Cutting a C₂₂H₁₆ hydrocarbon with four hexagons into fragments: lower bounds in the Hubbard model

The molecule is C₂₂H₁₆, with the SMILES C=C1C=CC=CC1=CC1=C2C(=CC=C1)C=CC1=CC=CC=C12. Its 22 carbons, numbered in that order, have one π orbital each, and the 25 bonds are 1–2–…–14, 15–16–…–22, 2–7, 9–14, 10–22, 11–15 and 17–22. The Hamiltonian is H = −t Σ hᵢⱼ + U Σ nᵢ↑nᵢ↓, where hᵢⱼ = Σσ (c†ᵢσ cⱼσ + h.c.) hops along a bond. Here t = 1 and U = 4, so energies are in units of t.

We bound E₀, the lowest energy of this finite lattice model with 22 π electrons, using interacting pieces of at most six atoms.

Bounds are rounded outwards (lower ones down, upper ones up), unless marked “about”. Gaps and percentages come from the printed numbers.

From above, the best determinant found, which breaks spin symmetry with |n↑ − n↓| up to 0.89, gives −11.537 and a matrix-product state of bond dimension 300 gives E₀ ≤ −14.040, with a hopping energy of −24.0. For a lower bound, put xᵢ = nᵢ − 1 and qᵢ = xᵢ²/2. Since Σxᵢ = 0, the on-site terms equal 4Σqᵢ. If H is cut into pieces, E₀ is at least the sum of their lowest eigenvalues, each taken over all electron numbers N and spins S (Anderson's bound).

Start with the bonds. Each term is shared equally among those of the 25 pieces that contain it. Like pieces share a row.

piece | how many | N, S | energy ≥
−h₁₂ + 4q₁ + (4/3)q₂ | 1 | 2, 0 | −1.0704
−h₂₃ + (4/3)q₂ + 2q₃ | 10 | 2, 0 | −1.3334
−h₂₇ + (4/3)(q₂ + q₇) | 5 | 2, 0 | −1.4416
−h₃₄ + 2(q₃ + q₄) | 9 | 2, 0 | −1.2361

So E₀ ≥ −1.0704 − 10×1.3334 − 5×1.4416 − 9×1.2361 = −32.7373. The pieces' ground states disagree: ⟨q₂⟩ is 0.111 in {1, 2} but 0.171 in {2, 7} (the trial state has 0.124). Moving a little of a term to the piece where it contributes the higher energy raises the sum.

The next table tunes the shares, then adds a free-electron piece that spans the whole graph (its minimum is −Σ|one-electron levels|), and then lets overlapping pieces trade terms Sᵢ·Sⱼ, xᵢxⱼ and longer hops that cancel in the sum. A piece that lies inside a larger one is dropped. A linking piece is a bond that those rings miss, with its neighbours if that makes at most six.

pieces | how many | atoms in each | equal | tuned | free piece | trades | gap/hopping energy | seconds
bonds | 25 | 2 | −32.74 | −32.63 | −24.82 | −24.82 | 45% | 3.4
stars (an atom and its neighbours) | 21 | 3–4 | −19.56 | −17.05 | −17.05 | −16.93 | 12% | 7.3
connected triples | 35 | 3 | −21.53 | −19.60 | −19.14 | −19.09 | 21% | 17
hexagons with linking pieces | 7 | 4–6 | −17.86 | −16.61 | −16.49 | −16.27 | 9.3% | 19
connected sets of four | 56 | 4 | −21.39 | −16.61 | −16.61 | −16.00 | 8.2% | 110
bonds with all their neighbours | 24 | 4–6 | −19.13 | −16.17 | −16.17 | −15.55 | 6.3% | 79

For the bonds with all their neighbours, the three steps remove 58%, 0% and 12% of the equal shares' gap. The connected sets of four end above the hexagons with linking pieces, although the latter have up to six atoms. Without the free piece, the tuned bonds do worse than simply dropping U, which gives about −29.94.

Here is a whole certificate on the hexagons with linking pieces, with the shares from the column “free piece” rounded. A piece's slack is its mean in the trial state less its bound.

piece | copies | N, S | energy ≥ | slack
−h₁₂ − 0.6h₂₃ − 0.5h₂₇ + 4q₁ + 3.95q₂ + 0.15q₃ − 0.05q₇ | 1 | 4, 1 | −1.279 | 0.089
−0.4(h₂₃ + h₆₇) + 0.05h₂₇ − (h₃₄ + h₄₅ + h₅₆) − 0.1(q₂ + q₇) + 3.85q₃ + 4(q₄ + q₅) + 3.7q₆ | 1 | 6, 0 | −2.284 | 0.076
−0.55h₂₇ − 0.6h₆₇ − 0.85h₇₈ − 0.1h₈₉ + 0.15q₂ + 0.3q₆ + 4.3q₇ + 2q₈ − 0.1q₉ | 1 | 4, 1 or 6, 1 | −1.301 | 0.213
−0.15h₇₈ − 0.85(h₈₉ + h₉,₁₀) − 0.55h₉,₁₄ − 0.15q₇ + 2q₈ + 4.2q₉ + 1.1q₁₀ + 0.25q₁₄ | 1 | 4, 1 or 6, 1 | −1.539 | 0.340
0.05h₉,₁₀ − 0.4h₉,₁₄ − 0.2h₁₀,₁₁ − 0.85h₁₁,₁₂ − (h₁₂,₁₃ + h₁₃,₁₄) − 0.1q₉ + 1.8q₁₁ + 4(q₁₂ + q₁₃) + 3.75q₁₄ | 1 | 6, 0 | −2.156 | 0.235
−0.55h₁₀,₁₁ − 0.6h₁₀,₂₂ − 0.85h₁₁,₁₅ − h₁₅,₁₆ − 0.9h₁₆,₁₇ − 0.4h₁₇,₂₂ + 2.9q₁₀ + 2.2q₁₁ + 4(q₁₅ + q₁₆) + 2.1q₁₇ + 1.9q₂₂ | 1 | 6, 0 | −2.711 | 0.782
−0.85h₁₇,₁₈ − 0.4h₁₇,₂₂ − (h₁₈,₁₉ + h₁₉,₂₀ + h₂₀,₂₁) − 0.8h₂₁,₂₂ + 1.9q₁₇ + 4(q₁₈ + q₁₉ + q₂₀ + q₂₁) + 2.1q₂₂ | 1 | 6, 0 | −3.149 | 0.317
−0.05(h₈₉ + h₉,₁₄) − 0.2(h₉,₁₀ + h₁₇,₂₂ + h₂₁,₂₂) − 0.25h₁₀,₁₁ − 0.4h₁₀,₂₂ − 0.15(h₁₁,₁₂ + h₁₁,₁₅ + h₁₇,₁₈) − 0.1h₁₆,₁₇ | 1 | free | −2.146 | 0.473

So E₀ ≥ −1.279 − 2.284 − 1.301 − 1.539 − 2.156 − 2.711 − 3.149 − 2.146 = −16.565. The slacks add up to 2.525, which is this certificate's gap, and 31% of that lies in the piece on {10, 11, 15, 16, 17, 22}. The best entry in the table of all the cuts gives −15.55 ≤ E₀ ≤ −14.040.